Example 1. Bounds on the energy as O3–C4 changes: dimethyl peroxide, in the valence orbitals of 6-31G

Dimethyl peroxide (C₂H₆O₂, SMILES COOC, with its heavy atoms numbered from the left). Its nuclei are fixed at these points, in Å:
C1 −0.145 −0.35 −1.613
O2 0.53 0.289 −0.561
O3 −0.356 0.522 0.529
C4 0.015 −0.255 1.637
H5 −0.516 −1.337 −1.32
H6 −0.976 0.259 −1.98
H7 0.609 −0.456 −2.391
H8 −0.704 0.016 2.408
H9 1.029 −0.014 1.97
H10 −0.055 −1.328 1.425
We keep 26 electrons in 22 localized RHF/6-31G valence orbitals, freeze 8 core electrons and leave out everything beyond the span of the intrinsic atomic orbitals (built on a minimal ANO-RCC basis). They are 13 filled and 9 empty valence. We vary O3–C4, and find the orbitals anew at each point.

At each point H is the Hamiltonian in those orbitals, defined by its integrals rounded to doubles, and E₀ is its lowest singlet energy, in this finite basis and not the continuum. Energies are in millihartree, measured from −228.72771 hartree. Hartree–Fock means the solution that our iterations reach, which need not be the lowest. Bounds are proved, rounding errors included, and other numbers are only computed. The bounds are rounded outwards, and the windows between them come from the printed numbers. A solve can stop short of its optimum, usually by under 0.1 millihartree, so two solves of the same program can differ slightly.

A lower bound L comes from a semidefinite program that writes H − L as a sum of squares, plus terms that vanish at this electron number and spin. The P, Q and G conditions supply the squares O†O in which O is a sum of terms a_p a_q (P), of terms a†_p a†_q (Q), or of terms a†_p a_q and a constant (G). The T2′ condition supplies (C + u)†(C + u) + (C + v)(C + v)†, whose three-body parts cancel. Here C is a sum of cubic terms a†_p a_q a_r, and u and v are sums of single annihilators. The T1 condition supplies C†C + CC† with C a sum of terms a_p a_q a_r. For a singlet, T1 and T2′ each split by the spin of C, into a doublet and a quartet part. The quartet part of T2′ has no u or v, so it is plain T2. The dual program minimizes the energy over one- and two-electron density matrices that give the vanishing terms a zero mean and no allowed square a negative one. No real state need have these relaxed density matrices. A square's mean is a quadratic form in its coefficients, so each condition says that this form's matrix has no negative eigenvalue. To write it, we normal-order the terms with respect to Hartree–Fock, and count distinct products of spin-orbital operators as orthonormal.

In the tables of lower bounds, each row adds its own conditions to P, Q and G. T2′ there means its doublet part. Some rows restrict the index triples pqr of C, but not u and v. Occupied means filled in Hartree–Fock. Before the bound comes the lowest eigenvalue of the added matrix at the relaxed density matrices of P, Q and G (in the last row, of T1 and the T2 quartet at those of T2′), in thousandths. A negative eigenvalue is a violation, and any above −0.05 is shown as 0. The charge is the net charge of C4, H8, H9 and H10, from intrinsic atomic orbitals (built on a minimal ANO-RCC basis), with each outer orbital counted on its own atom.

Upper bounds come from selected-CI trial states of up to about a million determinants. For each state we try two or more choices of orbitals and starting point, suggested by a rough solve with the whole T2′ doublet, and keep the most promising. The number in brackets after each upper bound is the state's second-order perturbation correction, which estimates how far the bound is from the truth, unless the search has missed a lower state. Where a second-order correction has too many terms to sum, we estimate it from a random sample of them. After the rough solve, each solve starts near the trial state's density matrices or from an earlier solution, so a relaxed value that hardly affects the lower bound can stay too close to the trial state's.

To gauge the correlation, we look at some of the strongest pair excitations, which move both electrons of a filled orbital i to an empty one a. Each couples to Hartree–Fock by K = (ia|ia) and lies Δ above it, so mixing in that one alone changes the energy by Δ/2 − √(Δ²/4 + K²). We also test some standard approximations, for the same H, against the bounds, and round them towards the bounds. The Hartree–Fock and coupled-cluster equations have several solutions, and we give the ones that our iterations reach. Our Hartree–Fock solution need not be the lowest, and the approximations' errors depend on it. A leading U means that the method starts from unrestricted Hartree–Fock. Such a method mixes spins, so it may describe a lower state of another spin. We seek an unrestricted Hartree–Fock solution from ten random starts, go on with the most promising, and give it wherever it converges to more than 0.1 below the restricted one. We discard a search that doesn't converge, even if it has already gone far lower.

At 1.40 Å.
Hartree–Fock gives 0.0.
Pair excitations: σ(O2–O3) → σ*(O2–O3) has K = 226 and Δ = 1520, which give −32.9; σ(C4–H10) → σ*(C4–H10) has K = 158 and Δ = 1696, which give −14.6.
Approximations: MP2 −177.1, CCSD −233.5, CCSD(T) −235.8.
The trial state has the natural occupations …, 1.97, 1.94, 0.07, 0.03, … and the charge 0.22, and gives E₀ ≤ −236.1 (−0.38).
conditions | T2′ triples | lowest eigenvalue | E₀ ≥ | window | relaxed charge
P, Q and G alone | 0 | – | −306.2 | 70.1 | 0.21
T2′ with at least two indices occupied | 6760 | −25.6 | −253.0 | 16.9 | 0.22
T2′ with p occupied | 6292 | −27.0 | −255.3 | 19.2 | 0.22
T2′ in full | 10648 | −33.6 | −238.5 | 2.4 | 0.22
T2′, T1 and the T2 quartet | – | 0 | −238.5 | 2.4 | 0.22
Too high: MP2 by at least 59.0, CCSD by at least 2.6 and CCSD(T) by at least 0.3.

At 1.60 Å, where the nuclei that differ from the full geometry above are at C4 0.068 −0.364 1.792; H8 −0.651 −0.093 2.563; H9 1.081 −0.122 2.125; H10 −0.002 −1.436 1.58.
Hartree–Fock gives 13.5.
Pair excitations: σ(O2–O3) → σ*(O2–O3) has K = 226 and Δ = 1509, which give −33.1; σ(O3–C4) → σ*(O3–C4) has K = 175 and Δ = 1521, which give −19.9.
Approximations: MP2 −168.8, CCSD −228.1, CCSD(T) −230.6.
The trial state has the natural occupations …, 1.95, 1.93, 0.07, 0.05, … and the charge 0.23, and gives E₀ ≤ −231.1 (−0.36).
conditions | T2′ triples | lowest eigenvalue | E₀ ≥ | window | relaxed charge
P, Q and G alone | 0 | – | −300.9 | 69.8 | 0.22
T2′ with at least two indices occupied | 6760 | −27.5 | −249.3 | 18.2 | 0.23
T2′ with p occupied | 6292 | −29.3 | −251.6 | 20.5 | 0.23
T2′ in full | 10648 | −36.3 | −233.6 | 2.5 | 0.23
T2′, T1 and the T2 quartet | – | 0 | −233.6 | 2.5 | 0.23
Too high: MP2 by at least 62.3, CCSD by at least 3.0 and CCSD(T) by at least 0.5.

At 1.85 Å, where the nuclei that differ from the full geometry above are at C4 0.133 −0.503 1.989; H8 −0.586 −0.232 2.76; H9 1.146 −0.261 2.322; H10 0.063 −1.575 1.777.
Hartree–Fock gives 56.9, and unrestricted 56.4 with ⟨S²⟩ = 0.12.
Pair excitations: σ(O2–O3) → σ*(O2–O3) has K = 226 and Δ = 1505, which give −33.2; σ(O3–C4) → σ*(O3–C4) has K = 171 and Δ = 1053, which give −27.1.
Approximations: MP2 −133.2, CCSD −197.4, CCSD(T) −201.0, UMP2 −127.1, UCCSD −197.4, UCCSD(T) −200.8.
The trial state has the natural occupations …, 1.93, 1.90, 0.11, 0.07, … and the charge 0.22, and gives E₀ ≤ −201.6 (−0.41).
conditions | T2′ triples | lowest eigenvalue | E₀ ≥ | window | relaxed charge
P, Q and G alone | 0 | – | −273.0 | 71.4 | 0.21
T2′ with at least two indices occupied | 6760 | −29.7 | −222.6 | 21.0 | 0.21
T2′ with p occupied | 6292 | −31.1 | −226.2 | 24.6 | 0.21
T2′ in full | 10648 | −39.5 | −204.5 | 2.9 | 0.21
T2′, T1 and the T2 quartet | – | −0.1 | −204.5 | 2.9 | 0.21
Too high: MP2 by at least 68.4, CCSD by at least 4.2, CCSD(T) by at least 0.6, UMP2 by at least 74.5, UCCSD by at least 4.2 and UCCSD(T) by at least 0.8.

At 2.20 Å, where the nuclei that differ from the full geometry above are at C4 0.226 −0.696 2.266; H8 −0.492 −0.425 3.037; H9 1.24 −0.455 2.599; H10 0.156 −1.769 2.054.
Hartree–Fock gives 122.0, and unrestricted 85.6 with ⟨S²⟩ = 0.76.
Pair excitations: σ(O3–C4) → σ*(O3–C4) has K = 167 and Δ = 725, which give −36.6; σ(O2–O3) → σ*(O2–O3) has K = 225 and Δ = 1510, which give −32.8.
Approximations: MP2 −80.3, CCSD −154.2, CCSD(T) −161.7, UMP2 −74.4, UCCSD −153.9, UCCSD(T) −158.5.
The trial state has the natural occupations …, 1.93, 1.77, 0.25, 0.08, … and the charge 0.14, and gives E₀ ≤ −161.9 (−0.57).
conditions | T2′ triples | lowest eigenvalue | E₀ ≥ | window | relaxed charge
P, Q and G alone | 0 | – | −236.3 | 74.4 | 0.15
T2′ with at least two indices occupied | 6760 | −30.3 | −186.8 | 24.9 | 0.15
T2′ with p occupied | 6292 | −31.4 | −192.0 | 30.1 | 0.16
T2′ in full | 10648 | −43.6 | −165.3 | 3.4 | 0.14
T2′, T1 and the T2 quartet | – | −0.4 | −165.3 | 3.4 | 0.14
Too high: MP2 by at least 81.6, CCSD by at least 7.7, CCSD(T) by at least 0.2, UMP2 by at least 87.5, UCCSD by at least 8.0 and UCCSD(T) by at least 3.4.

At 2.60 Å, where the nuclei that differ from the full geometry above are at C4 0.332 −0.918 2.581; H8 −0.387 −0.647 3.353; H9 1.345 −0.676 2.914; H10 0.262 −1.991 2.369.
Hartree–Fock gives 181.7, and unrestricted 95.1 with ⟨S²⟩ = 0.95.
Pair excitations: σ(O3–C4) → σ*(O3–C4) has K = 164 and Δ = 571, which give −43.8; σ(O2–O3) → σ*(O2–O3) has K = 225 and Δ = 1522, which give −32.6.
Approximations: MP2 −36.1, CCSD −122.7, CCSD(T) −140.9, UMP2 −60.3, UCCSD −127.2, UCCSD(T) −130.6.
The trial state has the natural occupations …, 1.92, 1.55, 0.47, 0.08, … and the charge 0.06, and gives E₀ ≤ −136.0 (−0.79).
conditions | T2′ triples | lowest eigenvalue | E₀ ≥ | window | relaxed charge
P, Q and G alone | 0 | – | −211.3 | 75.3 | 0.09
T2′ with at least two indices occupied | 6760 | −29.9 | −163.2 | 27.2 | 0.09
T2′ with p occupied | 6292 | −29.3 | −168.7 | 32.7 | 0.10
T2′ in full | 10648 | −43.1 | −140.1 | 4.1 | 0.06
T2′, T1 and the T2 quartet | – | −0.6 | −140.1 | 4.1 | 0.06
Too low: CCSD(T) by at least 0.8. Too high: MP2 by at least 99.9, CCSD by at least 13.3, UMP2 by at least 75.7, UCCSD by at least 8.8 and UCCSD(T) by at least 5.4.

At 3.10 Å, where the nuclei that differ from the full geometry above are at C4 0.465 −1.195 2.977; H8 −0.254 −0.924 3.748; H9 1.478 −0.953 3.31; H10 0.395 −2.267 2.765.
Hartree–Fock gives 233.6, and unrestricted 98.7 with ⟨S²⟩ = 1.01.
Pair excitations: σ(O3–C4) → σ*(O3–C4) has K = 163 and Δ = 513, which give −47.4; σ(O2–O3) → σ*(O2–O3) has K = 224 and Δ = 1537, which give −32.0.
Approximations: MP2 −8.4, CCSD −105.6, CCSD(T) −146.4, UMP2 −55.5, UCCSD −120.0, UCCSD(T) −122.2.
The trial state has the natural occupations …, 1.92, 1.33, 0.70, 0.09, … and the charge 0.01, and gives E₀ ≤ −125.1 (−0.69).
conditions | T2′ triples | lowest eigenvalue | E₀ ≥ | window | relaxed charge
P, Q and G alone | 0 | – | −198.5 | 73.4 | 0.04
T2′ with at least two indices occupied | 6760 | −28.9 | −151.9 | 26.8 | 0.05
T2′ with p occupied | 6292 | −27.8 | −157.3 | 32.2 | 0.06
T2′ in full | 10648 | −41.8 | −128.8 | 3.7 | 0.02
T2′, T1 and the T2 quartet | – | −0.2 | −128.8 | 3.7 | 0.02
Too low: CCSD(T) by at least 17.6. Too high: MP2 by at least 116.7, CCSD by at least 19.5, UMP2 by at least 69.6, UCCSD by at least 5.1 and UCCSD(T) by at least 2.9.

The best bounds put the energy relative to 1.40 Å in these intervals.
point | at least | at most
1.60 Å | 2.5 | 7.4
1.85 Å | 31.6 | 36.9
2.20 Å | 70.8 | 76.6
2.60 Å | 96.0 | 102.5
3.10 Å | 107.3 | 113.4
They prove that 1.40 Å is the lowest of these points.

Example 2. Bounds on the energy as O1–C and C–O3 change: dihydroxycarbene, in the valence orbitals of 6-31G

The definitions and methods carry over from above, with every symbol now referring to this example.

Dihydroxycarbene (CH₂O₂, SMILES O[C]O, with its heavy atoms numbered from the left). Its nuclei are fixed at these points, in Å:
O1 0 −1.101 0.085
C 0 0 −0.585
O3 0 1.101 0.085
H4 0 −1.02 1.074
H5 0 1.02 1.074
We keep 18 electrons in 14 localized RHF/6-31G valence orbitals, freeze 6 core electrons and leave out everything beyond the span of the intrinsic atomic orbitals (built on a minimal ANO-RCC basis). They are 9 filled and 5 empty valence. We vary O1–C and C–O3, and find the orbitals anew at each point.

Energies are in millihartree, measured from −188.57331 hartree.

The charge is the net charge of C, O3 and H5, from intrinsic atomic orbitals (built on a minimal ANO-RCC basis), with each outer orbital counted on its own atom.

Our Hartree–Fock solution need not be the lowest, and the approximations' errors depend on it.

At 1.29 Å.
Hartree–Fock gives 0.0.
Pair excitations: σ(O3–H5) → σ*(O3–H5) has K = 183 and Δ = 2000, which give −16.6; σ(C–O3) → σ*(C–O3) has K = 172 and Δ = 2712, which give −10.9.
Approximations: MP2 −121.2, CCSD −147.5, CCSD(T) −152.1.
The trial state has the natural occupations …, 1.97, 1.96, 0.06, 0.04, … and the charge 0.09, and gives E₀ ≤ −152.7 (0.00).
conditions | T2′ triples | lowest eigenvalue | E₀ ≥ | window | relaxed charge
P, Q and G alone | 0 | – | −189.5 | 36.8 | 0.09
T1 | – | −11.5 | −177.2 | 24.5 | 0.09
T2 quartet | – | −8.2 | −173.3 | 20.6 | 0.09
T2′ with p empty and q and r occupied, or the reverse | 630 | −11.2 | −176.6 | 23.9 | 0.09
T2′ with p occupied | 1764 | −19.7 | −165.4 | 12.7 | 0.09
T2′ with at least one index occupied | 2619 | −24.6 | −155.0 | 2.3 | 0.09
T2′ in full | 2744 | −25.5 | −154.3 | 1.6 | 0.09
T2′, T1 and the T2 quartet | – | −0.1 | −154.3 | 1.6 | 0.09
Too high: MP2 by at least 31.5, CCSD by at least 5.2 and CCSD(T) by at least 0.6.

At 1.50 Å, where the nuclei that differ from the full geometry above are at C 0 0.18 −0.695; O3 0 1.461 0.085; H5 0 1.38 1.074.
Hartree–Fock gives 28.8, and unrestricted 28.2 with ⟨S²⟩ = 0.16.
Pair excitations: σ(O1–C) → σ*(O1–C) has K = 175 and Δ = 1800, which give −16.9; σ(O1–H4) → σ*(O1–H4) has K = 183 and Δ = 1997, which give −16.6.
Approximations: MP2 −101.8, CCSD −133.3, CCSD(T) −140.4, UMP2 −97.1, UCCSD −133.2, UCCSD(T) −140.3.
The trial state has the natural occupations …, 1.96, 1.94, 0.08, 0.06, … and the charge 0.12, and gives E₀ ≤ −141.8 (0.00).
conditions | T2′ triples | lowest eigenvalue | E₀ ≥ | window | relaxed charge
P, Q and G alone | 0 | – | −180.3 | 38.5 | 0.11
T1 | – | −15.9 | −167.1 | 25.3 | 0.11
T2 quartet | – | −12.4 | −163.2 | 21.4 | 0.11
T2′ with p empty and q and r occupied, or the reverse | 630 | −15.3 | −170.4 | 28.6 | 0.11
T2′ with p occupied | 1764 | −22.9 | −157.2 | 15.4 | 0.11
T2′ with at least one index occupied | 2619 | −29.4 | −144.5 | 2.7 | 0.11
T2′ in full | 2744 | −31.4 | −143.8 | 2.0 | 0.12
T2′, T1 and the T2 quartet | – | 0 | −143.8 | 2.0 | 0.12
Too high: MP2 by at least 40.0, CCSD by at least 8.5, CCSD(T) by at least 1.4, UMP2 by at least 44.7, UCCSD by at least 8.6 and UCCSD(T) by at least 1.5.

At 1.85 Å, where the nuclei that differ from the full geometry above are at C 0 0.479 −0.877; O3 0 2.059 0.085; H5 0 1.978 1.074.
Hartree–Fock gives 173.8, and unrestricted 163.5 with ⟨S²⟩ = 0.64.
Pair excitations: σ(O1–C) → σ*(O1–C) has K = 178 and Δ = 926, which give −33.0; s(C) → p(C) has K = 108 and Δ = 671, which give −17.0.
Approximations: MP2 25.3, CCSD −17.8, CCSD(T) −29.6, UMP2 62.7, UCCSD −20.0, UCCSD(T) −28.5.
The trial state has the natural occupations …, 1.89, 1.88, 0.15, 0.13, … and the charge 0.15, and gives E₀ ≤ −36.1 (0.00).
conditions | T2′ triples | lowest eigenvalue | E₀ ≥ | window | relaxed charge
P, Q and G alone | 0 | – | −78.4 | 42.3 | 0.14
T1 | – | −25.0 | −63.0 | 26.9 | 0.14
T2 quartet | – | −19.6 | −58.9 | 22.8 | 0.14
T2′ with p empty and q and r occupied, or the reverse | 630 | −16.1 | −74.2 | 38.1 | 0.14
T2′ with p occupied | 1764 | −34.7 | −56.6 | 20.5 | 0.15
T2′ with at least one index occupied | 2619 | −44.3 | −40.1 | 4.0 | 0.15
T2′ in full | 2744 | −47.7 | −39.1 | 3.0 | 0.15
T2′, T1 and the T2 quartet | – | 0 | −39.1 | 3.0 | 0.15
Too high: MP2 by at least 61.4, CCSD by at least 18.3, CCSD(T) by at least 6.5, UMP2 by at least 98.8, UCCSD by at least 16.1 and UCCSD(T) by at least 7.6.

At 2.20 Å, where the nuclei that differ from the full geometry above are at C 0 0.778 −1.059; O3 0 2.657 0.085; H5 0 2.576 1.074.
Hartree–Fock gives 317.7. Our unrestricted search doesn't converge to a solution more than 0.1 lower here, so we discard it, however low it has gone.
Pair excitations: σ(C–O3) → σ*(C–O3) has K = 190 and Δ = 501, which give −63.9; s(C) → p(C) has K = 117 and Δ = 704, which give −18.9.
Approximations: MP2 145.0, CCSD 77.7, CCSD(T) 69.1.
The trial state has the natural occupations …, 1.75, 1.74, 0.30, 0.22, … and the charge 0.12, and gives E₀ ≤ 58.2 (−0.02).
conditions | T2′ triples | lowest eigenvalue | E₀ ≥ | window | relaxed charge
P, Q and G alone | 0 | – | 14.9 | 43.3 | 0.13
T1 | – | −29.1 | 28.8 | 29.4 | 0.11
T2 quartet | – | −25.1 | 35.7 | 22.5 | 0.12
T2′ with p empty and q and r occupied, or the reverse | 630 | −8.2 | 16.5 | 41.7 | 0.13
T2′ with p occupied | 1764 | −39.9 | 34.8 | 23.4 | 0.13
T2′ with at least one index occupied | 2619 | −53.1 | 52.1 | 6.1 | 0.12
T2′ in full | 2744 | −62.9 | 53.5 | 4.7 | 0.12
T2′, T1 and the T2 quartet | – | −0.8 | 53.5 | 4.7 | 0.12
Too high: MP2 by at least 86.8, CCSD by at least 19.5 and CCSD(T) by at least 10.9.

At 2.70 Å, where the nuclei that differ from the full geometry above are at C 0 1.205 −1.319; O3 0 3.511 0.085; H5 0 3.43 1.074.
Hartree–Fock gives 474.0. Our unrestricted search doesn't converge to a solution more than 0.1 lower here, so we discard it, however low it has gone.
Pair excitations: σ(O1–C) → σ*(O1–C–O3) has K = 134 and Δ = 288, which give −52.7; σ(C–O3) → σ*(O1–C–O3) has K = 134 and Δ = 288, which give −52.7.
Approximations: MP2 235.9, CCSD 117.5, CCSD(T) 96.9.
The trial state has the natural occupations …, 1.45, 1.45, 0.62, 0.50, … and the charge 0.04, and gives E₀ ≤ 121.6 (0.00).
conditions | T2′ triples | lowest eigenvalue | E₀ ≥ | window | relaxed charge
P, Q and G alone | 0 | – | 86.5 | 35.1 | 0.08
T1 | – | −30.6 | 94.9 | 26.7 | 0.07
T2 quartet | – | −32.3 | 102.9 | 18.7 | 0.06
T2′ with p empty and q and r occupied, or the reverse | 630 | −2.8 | 87.0 | 34.6 | 0.08
T2′ with p occupied | 1764 | −38.7 | 102.0 | 19.6 | 0.07
T2′ with at least one index occupied | 2619 | −65.0 | 114.4 | 7.2 | 0.05
T2′ in full | 2744 | −77.8 | 116.1 | 5.5 | 0.05
T2′, T1 and the T2 quartet | – | −8.5 | 116.4 | 5.2 | 0.05
Too low: CCSD(T) by at least 19.5. Too high: MP2 by at least 114.3. Between the bounds or within 0.1 of them: CCSD.

At 3.30 Å, where the nuclei that differ from the full geometry above are at C 0 1.718 −1.631; O3 0 4.537 0.085; H5 0 4.456 1.074.
Hartree–Fock gives 568.8. Our unrestricted search doesn't converge to a solution more than 0.1 lower here, so we discard it, however low it has gone.
Pair excitations: p(O1) + p(O3) → σ*(O1–C–O3) has K = 266 and Δ = 47, which give −243.5; pz(C) → σ*(O1–C–O3) has K = 97 and Δ = 396, which give −22.5.
Approximations: MP2 177.4. Our CCSD iterations don't converge.
The trial state has the natural occupations …, 1.14, 1.00, 1.00, 0.86, … and the charge 0.00, and gives E₀ ≤ 126.9 (0.00).
conditions | T2′ triples | lowest eigenvalue | E₀ ≥ | window | relaxed charge
P, Q and G alone | 0 | – | 106.9 | 20.0 | 0.03
T1 | – | −47.3 | 112.6 | 14.3 | 0.03
T2 quartet | – | −43.3 | 118.5 | 8.4 | 0.02
T2′ with p empty and q and r occupied, or the reverse | 630 | −3.1 | 106.9 | 20.0 | 0.03
T2′ with p occupied | 1764 | −46.5 | 118.0 | 8.9 | 0.02
T2′ with at least one index occupied | 2619 | −95.0 | 124.1 | 2.8 | 0.01
T2′ in full | 2744 | −100.5 | 125.1 | 1.8 | 0.01
T2′, T1 and the T2 quartet | – | −10.9 | 125.8 | 1.1 | 0.01
Too high: MP2 by at least 50.5.

The best bounds put the energy relative to 1.29 Å in these intervals.
point | at least | at most
1.50 Å | 8.9 | 12.5
1.85 Å | 113.6 | 118.2
2.20 Å | 206.2 | 212.5
2.70 Å | 269.1 | 275.9
3.30 Å | 278.5 | 281.2
They prove that 1.29 Å is the lowest of these points.